Seven quantum particles joined as a network of 10 bonds: bounds from springs

Seven distinguishable particles of mass 1, except that number 1 has mass 2, move in the two-dimensional continuum at zero total momentum. They are bonded along 12, 16, 23, 26, 34, 35, 37, 45, 56, 57, and H = Σpᵢ²/2mᵢ + Σ_bonds v(r), with ħ = 1. Bound the ground-state energy E for v = −1/√r and v = r^(3/2).

Bounds are rounded outwards (lower ones down, upper ones up), and the constants in their formulas in the safe direction. Percentages come from the printed numbers.

If the kinetic energy is at least Σap², with each p conjugate to its bond, then E is at least the sum of the lowest levels e(a) of ap² + v. The naive split divides each particle's 1/2m equally among its bonds. Any springs kr²/2 on the bonds give a split that wastes nothing: if their ground state has ⟨r²⟩ = D on a bond, then a = kD²/2 and p = Σₗ⟨rₗ·r⟩pₗ/⟨r²⟩ (optimized Hall–Post). In the tables D, a and e are rounded down in turn, and sums count each bond of a row. For k = 1 the normal modes' z = ω² solve (z − 2)(z² − 9z + 19)(z³ − 8z² + 17z − 8) = 0, and are 0.657, 2, 2.53, 3.38, 4.81, 5.62, so Σω = ΣD ≈ 10.22.
bonds | naive a | D | a
12, 16 | 1/8 + 1/6 = 7/24 | 0.934709 | 0.436840
23, 56 | 1/6 + 1/8 = 7/24 | 1.071368 | 0.573914
26 | 1/6 + 1/6 = 1/3 | 1.020171 | 0.520374
34, 37, 45, 57 | 1/8 + 1/4 = 3/8 | 1.068738 | 0.571100
35 | 1/8 + 1/8 = 1/4 | 0.911165 | 0.415110

For v = −1/√r, scaling gives e(a) ≥ −0.645655/a^(1/3). The best springs obey k ∝ 1/D^(5/4), solved by iteration (0.05 s) and rounded.
bond | naive e | e at k = 1 | tuned k | D | a | e
12 (×2) | −0.9736 | −0.8510 | 1 | 0.9586 | 0.4594 | −0.8368
23 (×2) | −0.9736 | −0.7770 | 0.74 | 1.2158 | 0.5469 | −0.7896
26 | −0.9312 | −0.8028 | 0.84 | 1.0983 | 0.5066 | −0.8100
34 (×4) | −0.8954 | −0.7783 | 0.73 | 1.2351 | 0.5567 | −0.7849
35 | −1.0250 | −0.8656 | 0.94 | 1.0046 | 0.4743 | −0.8280
Summing over bonds gives E ≥ −9.4322 (naive), −8.0376 (k = 1) and −8.0304 (tuned k). Parabolas α + 0.182 kr²/2 that touch v lie above it, so envelope theory gives Σα + Σω ≤ −9.7963 + 9.1904 × √0.182, and E ≤ −5.8755. A Gaussian with variances sD has ⟨H⟩ ≤ 2.2976/s − 9.9910/s^(1/4), so E ≤ −7.7048 at s = 0.895. Write it as exp(−ρ²/4s). Any function of this hyperradius ρ sees at most −0.76587∇² − 18.097/√ρ in 12 dimensions, the operator that reproduces those terms, so E ≤ −7.7676.
Thus −8.0304 ≤ E ≤ −7.7676. Relative to the best upper bound, the three splits fall short by 21%, 3.5% and 3.4%, and the envelope misses by 24%. Tuning the springs closes 3% of the gap left at k = 1.

For v = r^(3/2), scaling gives e(a) ≥ 1.88446 a^(3/7). The best springs obey k ∝ 1/D^(1/4), solved by iteration (0.06 s) and rounded.
bond | naive e | e at k = 1 | tuned k | D | a | e
12 (×2) | 1.111 | 1.321415 | 1 | 0.938407 | 0.440303 | 1.325894
23 (×2) | 1.111 | 1.485373 | 0.96 | 1.090002 | 0.570290 | 1.481346
26 | 1.176 | 1.424321 | 0.97 | 1.032502 | 0.517039 | 1.420401
34 (×4) | 1.237 | 1.482247 | 0.96 | 1.088709 | 0.568937 | 1.479838
35 | 1.040 | 1.292833 | 1 | 0.921743 | 0.424805 | 1.305688
Summing over bonds gives E ≥ 11.608 (naive), 14.259718 (k = 1) and 14.259921 (tuned k). Parabolas α + 1.62 kr²/2 that touch v lie above it, so envelope theory gives Σα + Σω ≤ 2.159 + 10.074 × √1.62, and E ≤ 14.982. A Gaussian with variances sD has ⟨H⟩ ≤ 2.51839/s + 15.8721 s^(3/4), so E ≤ 14.275 at s = 0.412. Functions of its hyperradius see at most −0.839464∇² + 2.49997 ρ^(3/2) in 12 dimensions, so E ≤ 14.271.
Thus 14.259921 ≤ E ≤ 14.271. Relative to the best upper bound, the three splits fall short by 19%, 0.079% and 0.078%, and the envelope misses by 5.0%. Tuning the springs closes 2% of the gap left at k = 1.